The dipole moment μ_z of the cyclohexadienyl radical from energy bounds alone

The cyclohexadienyl radical, C₆H₇, has the SMILES C1=C[CH]C=CC1, whose order numbers its heavy atoms. Its heavy atoms are held planar, with these (x, y, z) in Å and their images under x → −x and y → −y: C1 (0, −1.26, 0.53), C2 (0, −1.23, −0.83), C3 (0, 0, −1.55), C6 (0, 0, 1.36), H on C6 (−0.87, 0, 2.05). The other hydrogens lie on the outer bisectors, with C–H = 1.09 Å. π means odd in x. Ĥ is the Coulomb Hamiltonian of 7 π electrons (36 more are frozen) in 7 orbitals: π₁² π₂² π₃² π₄¹ of Hartree–Fock (ROHF) in cc-pVDZ, and the 3 virtual π combinations closest to the STO-3G space. Its rounded integrals define a finite-basis problem, not the continuum one. Energies are in mEh, with totals counted from E(ROHF) = −231.241 Eh. The spin-averaged Fock levels are π₁ −579 (46% on C6), π₂ −424 (23% each on C2 and C4), π₃ −352, π₄ −87 (59% on C3), π₅ 275, π₆ 387 (23% each on C2 and C4) and π₇ 652 (47% on C6). Percentages are uncertified weights of orbitals on atoms and, below, of vectors in excitations i → a of the ROHF determinant (only the largest are listed).

ψ is the lowest of 404 ²B₁ states (in C₂v), and A is the dipole moment μ_z, Σqz over all charges q, about the centre of nuclear charge (in D). Operators are projected on these states. Enclose ⟨A⟩ in ψ from the concavity of the lowest energy of Ĥ + λA, using a sharp floor under the second level and these trial states, found anew at each λ in fixed orbitals: configuration interaction with at most a given number of unpaired electrons, the seniority. Bounds are rounded outwards. Widths are taken from the printed bounds; other table entries, intermediate steps and diagnostics use unrounded values.

As exceptions, the worked example's bounds on ⟨A⟩, its δ, each λ* and ratios quoted in the text come from the printed numbers. The Ritz bound U is rounded up, and Temple's L down.

Shell by shell, ROHF gives 9.018 (frozen electrons) − 2×6.993 (π₁) + 2×0.951 (π₂) + 2×0.268 (π₃) + 2.862 (π₄) ≈ 0.33. A's spectrum lies between A₋ = −34.2 and A₊ = 34.4. With ψ as a trial state, the lowest ²B₁ level of Ĥ + λ(A − 0.3) obeys E₀(λ) ≤ E₀(0) + λ(⟨A⟩ − 0.3). So ⟨A⟩ is enclosed by a Ritz bound U ≥ E₀(0) and Temple's L = E − σ²/(β − E) ≤ E₀(±λ), where E and σ are a trial state's mean energy and spread. β is the second level (at λ = 0, 51% π₂ → π₄) rounded down, and is proved by an untimed Cholesky factorization after lifting the lowest state. λ is in mEh per D.

Seniority 1 (100 functions) has U = −17.7. At λ = 20, L = −47.18 − 212.52²/(82 + 47.18) ≈ −396.9, so ⟨A⟩ ≥ 0.3 + (−396.9 + 17.7)/20 ≈ −19. At λ = −20, L = −52.48 − 205.70²/(93 + 52.48) ≈ −343.4, so ⟨A⟩ ≤ 0.3 + (−17.7 + 343.4)/20 ≈ 17.
λ | E | σ | β | L | ⟨A⟩
−50 | −240.0 | 259 | −194 | −1702.4 | ≤ 34
−20 | −52.5 | 206 | 93 | −343.4 | ≤ 17
−10 | −26.6 | 205 | 112 | −328.6 | ≤ 32
−5 | −20.0 | 205 | 115 | −331.0 | ≤ 63
0 | −17.7 | 205 | 114 | −337.1 | –
5 | −19.6 | 205 | 111 | −342.2 | ≥ −65
10 | −25.4 | 206 | 104 | −353.3 | ≥ −34
20 | −47.2 | 213 | 82 | −396.9 | ≥ −19
50 | −171.2 | 296 | −66 | −1006.4 | ≥ −20

Summed over excited states, the uncertified curvature −E₀″(0) is χ = 2×0.977²/183 (51% π₂ → π₄) + 2×2.54²/353 (37% π₂ → π₄) + 2×1.75²/437 (14% π₄ → π₆) + 2×4.59²/468 (74% π₃ → π₅) + … ≈ 0.168. If the uncertainty δ = U − L(0) = 319.4 and χ stayed constant, ±λ would give a width of 2δ/λ + χλ, which is least, 21, at λ* = √(638.8/0.168) ≈ 62. At the two best λ, though, E − L is 350 and 290. Of the actual 36, rounding aside, about 76% comes from the errors of L, 14% from the error of U and the rest from curvature.

For each trial space, trying round λ in a range set by λ*, the excitation gap and A's spread, and with the width in units of 0.0331, the distance from ROHF's 0.3314 to the uncertified true 0.3645:
trial | dimension | ms each | δ | λ* | best λ tried | lower | upper | width
ROHF | 1 | <0.1 | 470 | 75 | ±20 | A₋ | A₊ | 2100
seniority 1 | 100 | 0.6 | 320 | 62 | ±20 | −19 | 17 | 1100
seniority 3 | 280 | 3 | 140 | 41 | 50, −20 | −7 | 9 | 480
seniority 5 | 390 | 7 | 0.65 | 2.8 | ±2 | −0.13 | 0.87 | 30

From seniority 1 to seniority 5, δ shrinks 490-fold and the width 36-fold. Every interval contains the ROHF value, 0.331, so the direction of the correlation shift is not decided. The sign of ⟨A⟩ is left open. Of the uncertified shift, 0.0331, changes of occupation (chiefly π₁ −0.016, π₂ −0.055, π₃ −0.086, π₅ +0.087 and π₆ +0.057) supply 0.0470. The other −0.0139 is off-diagonal, A_pq times the density matrix, with its largest terms from π₂–π₄ (2×3.98×0.0450 ≈ 0.36), π₄–π₆ (2×3.68×(−0.0449) ≈ −0.33) and π₁–π₂ (2×3.52×(−0.0142) ≈ −0.10).